Choosing moments to bound the energy of a sawtooth ring of 4 triangles in the attractive Hubbard model

The eight sites have one orbital each, and the 12 bonds are 1–2–3–4, 1–4, 1–5, 1–6, 2–5, 2–7, 3–7, 3–8, 4–6 and 4–8. The Hamiltonian is H = −t Σ hᵢⱼ + U Σ nᵢ↑nᵢ↓, where hᵢⱼ = Σσ (c†ᵢσ cⱼσ + h.c.) hops along a bond. Here t = 1 and U = −4, so energies are in units of t.

E₀ is the lowest energy of this finite lattice model with eight electrons. Which of 10 families of constraints raise a lower bound on it most cheaply?

Bounds are rounded outwards (lower ones down, upper ones up). Unless stated otherwise, gaps and percentages come from the printed numbers.

The one-electron levels are −3.236, −1.414 (twice), 0, 1.236, 1.414 (twice) and 2, so eight free electrons close a shell below a gap of 1.236, at a total of −12.13. With the interaction, the best determinant found gives E₀ ≤ −20.958, and a Lanczos vector of spin 0 over 4900 determinants gives E₀ ≤ −22.252. Their difference, 1.294, serves as the correlation energy.

A ground state makes the matrix ⟨A†B⟩ positive semidefinite for A, B in any list of operators, and has ⟨A†(Σnᵢ − 8)⟩ = 0, so the least ⟨H⟩ under these conditions is a lower bound. The first list has 1, cᵢσ, nᵢ, nᵢ↑nᵢ↓, cᵢ↑cᵢ↓, the spins Sᵢ and their adjoints. Averaging over spin rotations and the eight permutations of the sites that preserve H leaves 42 unknown moments, and the bound is −28.129, which up to rounding is the free value plus U for four pairs. No state has the optimal moments found. They make site 1 empty, single and double with probabilities p₀ = 0.569, p₁ = 0.000 and p₂ = 0.431, for which Cauchy–Schwarz limits √(⟨h₁₂⟩² + ⟨h₁₄⟩² + ⟨h₁₅⟩² + ⟨h₁₆⟩²) to √(8p₁)(√p₀ + √p₂) = 0.00, yet they have √(0.724² + 0.724² + 1.154² + 1.154²) = 1.93.

At site 1 the equations of motion are
  [c₁↑, H] = −c₂↑ − c₄↑ − c₅↑ − c₆↑ − 4n₁↓c₁↑,
  [n₁↓c₁↑, H] = −4n₁↓c₁↑ − (n₁↓c₂↑ − S⁻₁c₂↓ + c†₂↓c₁↑c₁↓) − (n₁↓c₄↑ − S⁻₁c₄↓ + c†₄↓c₁↑c₁↓) − (n₁↓c₅↑ − S⁻₁c₅↓ + c†₅↓c₁↑c₁↓) − (n₁↓c₆↑ − S⁻₁c₆↓ + c†₆↓c₁↑c₁↓).
They suggest some of these 10 candidates, each taken together with adjoints, spin-rotated images and i ↔ j:
- Hubbard operators: nᵢ↓cᵢ↑ on the 8 sites
- bond hops: c†ᵢσ cⱼσ′ on the 12 bonds
- bond pairs: cᵢσ cⱼσ′ on the 12 bonds
- charge-dressed electrons: nᵢcⱼ↑ on the 12 bonds
- pair-dressed holes: c†ⱼ↓cᵢ↑cᵢ↓ on the 12 bonds
- spin-3/2 operators: S⁺ᵢcⱼ↓ on the 12 bonds
- electron triples: cᵢ↑cᵢ↓cⱼ↑ on the 12 bonds
- distant hops: c†ᵢσ cₖσ′ on the 14 pairs i, k two bonds apart
- three-site operators: the spin-½ parts of c†cc, one factor per site, on the 20 connected triples
- three-site density matrices: ρ ⪰ 0 on the 20 connected triples

Each round tries every candidate left. The table gives the share of the remaining gap that it closes, and in brackets the moments that it adds. Of those that close at least 2% and a third of the round's largest share, the best per added moment is kept. A row ends when its family is kept. We stop after six rounds. Figures for sets whose bounds aren't printed use unrounded values.

candidate | round 1 | round 2 | round 3 | round 4 | round 5 | round 6
Hubbard operators | 87% (14)
bond hops | 83% (71) | 4% (68) | 6% (57) | 0.1% (52) | 12% (6)
bond pairs | 0% (37) | 0% (34) | 0% (29) | 1% (23) | 0% (0) | 0% (0)
charge-dressed electrons | 0% (60) | 57% (70)
pair-dressed holes | 0% (57) | 24% (72) | 41% (108)
spin-3/2 operators | 0% (53) | 0% (49) | 0% (44) | 0% (44) | 9% (15) | 0.5% (15)
electron triples | 0% (55) | 0% (51) | 0% (41) | 7% (22) | 0.3% (15) | 0% (15)
distant hops | 13% (91) | 0% (87) | 0.2% (75) | 0.3% (75) | 4% (29) | 7% (30)
three-site operators | 11% (569) | 23% (653) | 41% (777) | 53% (821)
three-site density matrices | 84% (206) | 41% (194) | 16% (161) | 15% (128) | 11% (95) | 7% (95)

round | added | moments | largest block | seconds for the kept set | E₀ ≥ | gap/correlation energy
1 | Hubbard operators | 56 | 6 | 0.03 | −23.039 | 61%
2 | charge-dressed electrons | 126 | 12 | 0.1 | −22.591 | 26%
3 | pair-dressed holes | 234 | 18 | 0.2 | −22.452 | 15%
4 | three-site operators | 1055 | 48 | 6.8 | −22.346 | 7.3%
5 | bond hops | 1061 | 48 | 6.6 | −22.335 | 6.4%
6 | distant hops | 1091 | 48 | 6.3 | −22.329 | 6.0%

The charge-dressed electrons work together with the Hubbard operators: they raise the bound by under 0.001 in round 1, but by 0.448 in round 2. Once the Hubbard operators are in, the gain from three-site density matrices falls from 4.945 to 0.321. Leaving one family out of the final set multiplies its gap by 2.8 (Hubbard operators), 2.1 (charge-dressed electrons), 1.76 (pair-dressed holes), 2.2 (three-site operators), 1.18 (bond hops) and 1.08 (distant hops).

Here are some uncertified moments of the optima found, beside the symmetry-averaged trial state's.

moment | round 1 | round 2 | round 6 | trial state
⟨n₁⟩ | 0.891 | 0.800 | 0.782 | 0.753
⟨n₅⟩ | 1.109 | 1.200 | 1.218 | 1.247
⟨n₁↑n₁↓⟩ | 0.324 | 0.265 | 0.254 | 0.236
⟨n₅↑n₅↓⟩ | 0.475 | 0.506 | 0.506 | 0.516
⟨h₁₂⟩ | 0.676 | 0.682 | 0.637 | 0.621
⟨h₁₅⟩ | 0.944 | 0.940 | 0.953 | 0.968

The mean occupations per one-electron orbital, each rounded on its own, are:

level | round 1 | round 2 | round 6 | trial state
−3.236 | 1.959 | 1.917 | 1.898 | 1.898
−1.414 | 1.860 | 1.820 | 1.822 | 1.822
0.000 | 1.378 | 1.639 | 1.660 | 1.704
1.236 | 0.324 | 0.348 | 0.300 | 0.271
1.414 | 0.250 | 0.203 | 0.206 | 0.204
2.000 | 0.117 | 0.049 | 0.085 | 0.076

With the multipliers checked in interval arithmetic, the families kept give −22.329 ≤ E₀ ≤ −22.252. For other values of U, here is the bracket with the first list and Hubbard operators, and the share of it that one more family closes.

U | −8 | −2 | 1 | 2 | 4 | 8 | 16
E₀ ≤ | −35.610 | −16.698 | −10.208 | −8.517 | −5.800 | −2.990 | −1.492
E₀ ≥ | −36.744 | −17.021 | −10.325 | −8.945 | −7.003 | −4.744 | −2.770
bond hops | 5% | 1% | 3% | 15% | 20% | 20% | 20%
bond pairs | 0% | 0% | 0% | 0% | 0% | 2% | 4%
charge-dressed electrons | 58% | 57% | 47% | 38% | 27% | 20% | 16%
pair-dressed holes | 27% | 21% | 11% | 9% | 7% | 6% | 4%
spin-3/2 operators | 0% | 0% | 0% | 0% | 0% | 0% | 0%
electron triples | 0% | 0% | 0% | 0% | 0% | 0% | 0%
distant hops | 0% | 0% | 0% | 0% | 0% | 0% | 0%
three-site operators | 14% | 31% | 36% | 29% | 17% | 10% | 6%
three-site density matrices | 40% | 44% | 47% | 52% | 50% | 48% | 54%